Closed-form bounds for angular [3]phenylene in the Hubbard model

The molecule is C₁₈H₁₀, with the SMILES C1=CC=C2C(=C1)C1=CC=C3C4=CC=CC=C4C3=C21. Its 18 carbons, numbered in that order, have one π orbital each, and the 22 bonds are 1–2–3–4–5–6, 7–8–…–18, 1–6, 4–18, 5–7, 7–18, 10–17 and 11–16. The Hamiltonian is H = −t Σ hᵢⱼ + U Σ nᵢ↑nᵢ↓, where hᵢⱼ = Σσ (c†ᵢσ cⱼσ + h.c.) hops along a bond. Here t = 1 and U = 3, so energies are in units of t.

We bracket E₀, the lowest energy of this finite lattice model with 18 π electrons, from the bond graph and its spectrum. Working figures are rounded, while bounds come from interval arithmetic.

Bounds are rounded outwards (lower ones down, upper ones up), and working figures to the nearest. Gaps and percentages come from the printed bounds.

The graph is bipartite, with the nine atoms 1, 3, 5, 8, 10, 12, 14, 16 and 18 on one sublattice and nine on the other, so by Lieb's theorem the ground state has spin 0. Its adjacency matrix A has no zero eigenvalues, and the eigenvalues are ±x, where y = x² solves y⁹ − 22y⁸ + 193y⁷ − 881y⁶ + 2296y⁵ − 3511y⁴ + 3094y³ − 1466y² + 321y − 25 = 0. So x = 2.66402, 2.30528, 1.72989, 1.46343, 1.35637, 1.07982, 1, 0.52029 and 0.42203. Dropping the repulsion gives E₀ ≥ −2Σx ≥ −25.083.

Langer and Mattis's bound splits H − 13.5 by spin, into two copies of Tσ + 0.75Σsᵢ(nᵢσ − ½), where Tσ is one spin's hopping and sᵢ = 2nᵢ,−σ − 1 = ±1 is conserved. With s the diagonal matrix of those signs, each is at least −½tr√(A² + 0.5625 − 0.75(As + sA)). Changing sign on one sublattice reverses only the last term, so by concavity it can be dropped:
E₀ ≥ 13.5 − tr√(A² + 0.5625) ≈ 13.5 − 2(2.7676 + 2.4242 + 1.8855 + 1.6444 + 1.5499 + 1.3147 + 1.2500 + 0.9128 + 0.8606) = −15.7194, and the certified bound is E₀ ≥ −15.720.

Counting closed walks avoids the eigenvalues. From tr A² = 44, Jensen's inequality gives E₀ ≥ 13.5 − 18√(22/9 + 0.5625) ≥ −17.713. The graph has 22 bonds, 34 two-bond paths, 55 three-bond paths, eight three-armed stars, two 4-cycles, eight tailed 4-cycles and three 6-cycles, so tr A⁴ = 2×22 + 4×34 + 8×2 = 196 and tr A⁶ = 2×22 + 12×34 + 6×55 + 12×8 + 48×2 + 12×8 + 12×3 = 1106. The Gauss rule with these moments of y = x² has nodes at the roots of 398y² − 2821y + 2562, 1.0696 and 6.0183, with weights 12.9993 and 5.0007. It can only overestimate √(y + 0.5625), whose fourth derivative is negative, so E₀ ≥ −15.936, which recovers 89% of the 1.993 that Jensen lost.

For upper bounds, let the two spins fill the negative levels of −A with opposite staggered potentials ±Δ. At Δ = 0.9, with ω = √(x² + Δ²), each eigenvalue ±x contributes −x²/ω to the hopping energy and Δ/ω to the total staggered moment.

x | eigenvalues | ω | x²/ω | Δ/ω
2.66402 | 2 | 2.81194 | 2.52388 | 0.32006
2.30528 | 2 | 2.47474 | 2.14742 | 0.36367
1.72989 | 2 | 1.95000 | 1.53463 | 0.46154
1.46343 | 2 | 1.71803 | 1.24656 | 0.52386
1.35637 | 2 | 1.62780 | 1.13020 | 0.55289
1.07982 | 2 | 1.40571 | 0.82948 | 0.64025
1.00000 | 2 | 1.34536 | 0.74330 | 0.66897
0.52029 | 2 | 1.03957 | 0.26040 | 0.86574
0.42203 | 2 | 0.99404 | 0.17918 | 0.90540

The hopping energy is −21.19010, and the moment per atom is m = 0.589153. Each atom's double occupancy is (1 − mᵢ²)/4, and uneven moments only lower the total, so this spin-density wave's repulsion is at most 13.5(1 − m²) ≈ 8.81413, and E₀ ≤ −12.375. A self-consistent unrestricted determinant reaches −12.379, with |n↑ − n↓| = 0.60 (8, 9), 0.59 (3, 6, 12, 15), 0.58 (1, 2, 13, 14), 0.57 (7, 10, 17, 18) and 0.56 (4, 5, 11, 16) on the atoms in brackets.

The free determinant Φ can also be mixed with Σ(nᵢ↑ − ½)(nᵢ↓ − ½)Φ. Φ's bond orders pᵢⱼ = (sign A)ᵢⱼ are 0.676 (1–2), 0.636 (1–6), 0.635 (2–3), 0.666 (3–4), 0.549 (4–5), 0.301 (4–18), 0.664 (5–6), 0.303 (5–7), 0.703 (7–8), 0.492 (7–18), 0.587 (8–9) and 0.700 (17–18) up to symmetry. Before rounding, they have Σp⁴ = 3.118 over all pairs and Σp³ = 4.745 over bonds. By Wick's theorem the new state has norm² v = (18 + 2×3.118)/16 = 1.515, and lies (25.082 + 2×4.745)/(4v) = 5.705 above Φ. This two-state mixture has about −11.582 + 2.8525 − √(2.8525² + 9v), and gives E₀ ≤ −13.395.

A product of singlets puts the six-electron ground state on the hexagons {1, 2, 3, 4, 5, 6}, {7, 8, 9, 10, 17, 18} and {11, 12, 13, 14, 15, 16} (at most −4.4333 each). The other four bonds average to zero, so E₀ ≤ −13.299.

With the two-state mixture, −15.720 ≤ E₀ ≤ −13.395, a gap of 17% of that state's binding energy from separate atoms. The ground state is also a trial state at any other U′, with energy E₀ + (U′ − 3)D, where D = Σ⟨nᵢ↑nᵢ↓⟩. Langer and Mattis's bound is −22.972 at U′ = 0.5 and −9.509 at U′ = 7.5, so (−9.509 + 13.395)/4.5 ≤ D ≤ (−13.395 + 22.972)/2.5. The mean double occupancy D/18 therefore lies between 0.047 and 0.213.